Rydberg blockade on a 9-site patch of the square lattice, at detuning Δ = 2

9 atoms sit on a square grid of spacing 1 (dots are empty):
  .  .  1  .  .
  .  .  2  .  .
  3  4  5  6  7
  .  .  8  .  .
  .  .  9  .  .
A radius of 1.2 blockades 8 pairs: 1–2, 2–5, 3–4, 4–5, 5–6, 5–8, 6–7, 8–9. No such pair may be doubly excited. In units of half the Rabi frequency, H = −Σ σˣᵢ − Δk on the allowed configurations, where k counts excited atoms and Δ = 2. Bound the lowest energy E₀.

Bounds, including those on Hψ/ψ, ⟨k⟩ and the cliques' levels, are rounded outwards (lower ones down, upper ones up). Widths come from the printed bounds.

Keeping the blockade only inside the cliques {1,2}, {3,4}, {5}, {6,7}, {8,9} enlarges the space, which can only lower the energy. Each clique is then a superatom whose drive grows as √size, with lowest level −(2 + √(4 + 4×2))/2 > −2.733 and −(2 + √(4 + 4×1))/2 > −2.415, so E₀ ≥ −4×2.733 − 2.415 = −13.347.

Off-diagonal elements are ≤ 0, so E₀ ≥ min Hψ/ψ for any ψ > 0 (Barta). The N(k) configurations with k excitations leave at most F(k) atoms free to be excited. Take ψ = 1.48ᵏ. Then Hψ/ψ (last column) is lowest for an excited set that leaves the most free:
k | N | such a set | its free atoms | F | −k/1.48 − 2k − 1.48F ≥
0 | 1 | {} | {1…9} | 9 | −13.32
1 | 9 | {1} | {3…9} | 7 | −13.04
2 | 28 | {1,3} | {5…9} | 5 | −12.76
3 | 38 | {1,3,7} | {5,8,9} | 3 | −12.47
4 | 20 | {1,3,5,7} | {9} | 1 | −12.19
5 | 1 | {1,3,5,7,9} | {} | 0 | −13.38
So this ψ gives E₀ ≥ −13.38. From above, ψ = 1.6ᵏ weights the rows by N×2.56ᵏ ≈ 1, 23.0, 184, 638, 859, 110. The unrounded weights give ⟨k⟩ ≥ 3.466, so E₀ ≤ −(2 + 2/1.6)⟨k⟩ ≤ −11.26.

Now let ψ be any function of k. Barta gives E₀ ≥ −12.6 if every ratio r(k) = ψ(k+1)/ψ(k) has F(k)r(k) ≤ 12.6 − 2k − k/r(k−1). Rounding each down:
  r(0) = 12.6/9 → 1.4
  r(1) = (12.6 − 2 − 1/1.4)/7 → 1.412
  r(2) = (12.6 − 4 − 2/1.412)/5 → 1.436
  r(3) = (12.6 − 6 − 3/1.436)/3 → 1.503
  r(4) = (12.6 − 8 − 4/1.503)/1 → 1.938
and finally 12.6 − 10 − 5/1.938 ≈ 0.020 ≥ 0. This is a tridiagonal eigenproblem with squared off-diagonals (k+1)F(k) = 9, 14, 15, 12, 5. Rayleigh's upper bound replaces F(k) by its mean (k+1)N(k+1)/N(k), giving 9, 2²×28/9 ≈ 12.4, 3²×38/28 ≈ 12.2, 4²×20/38 ≈ 8.42, 5²×1/20 ≈ 1.25.

Or each excited atom brings its own factor:
atoms | neighbours | factor | true occupation ≈
1, 3, 7, 9 | 1: {2} | 1.86 | 0.84
2, 4, 6, 8 | 2: {1,5} | 0.85 | 0.01
5 | 5: {2,4,6,8} | 1.86 | 0.81
Of the 97 configurations, none is worse than the first of these three:
  {2,4,6,8} excited, none free: −8 − 4/0.85 ≥ −12.706
  none excited, all free: −5×1.86 − 4×0.85 ≥ −12.700
  {1,3,5,7,9} excited, none free: −10 − 5/1.86 ≥ −12.689
So E₀ ≥ −12.706, against −13.38 with one factor.

Barta's and Rayleigh's bounds, each optimized separately, with parameters counted after symmetry and widths relative to the 2.1107 that driving provably gains below −10:
  ψ(k), from the two tridiagonal eigenvalues (5 parameters): [−12.5932, −11.4027], 56%
  a factor per excited atom (3 parameters): [−12.6930, −12.1069], 28%
  × a function of k (7 parameters): [−12.2987, −12.1078], 9.0%
  × a factor per free atom (9 parameters): [−12.1495, −12.1103], 1.9%
  × pair factors at distance 2 in the blockade graph (10 parameters): [−12.1491, −12.1103], 1.8%
  eigenvector (all 97 configurations): [−12.1108, −12.1107]

Eigenvectors also give E₀ ≥ −11.0812 at Δ = 1.75 and −13.1772 at 2.25. By concavity in Δ, the ground state's ⟨k⟩ lies between 4(12.1107 − 11.0812) = 4.118 and 4(13.1772 − 12.1107) = 4.266. So a measurement finds the one maximum independent set with probability ≥ ⟨k⟩ − 4 ≥ 0.118 (numerically 0.42).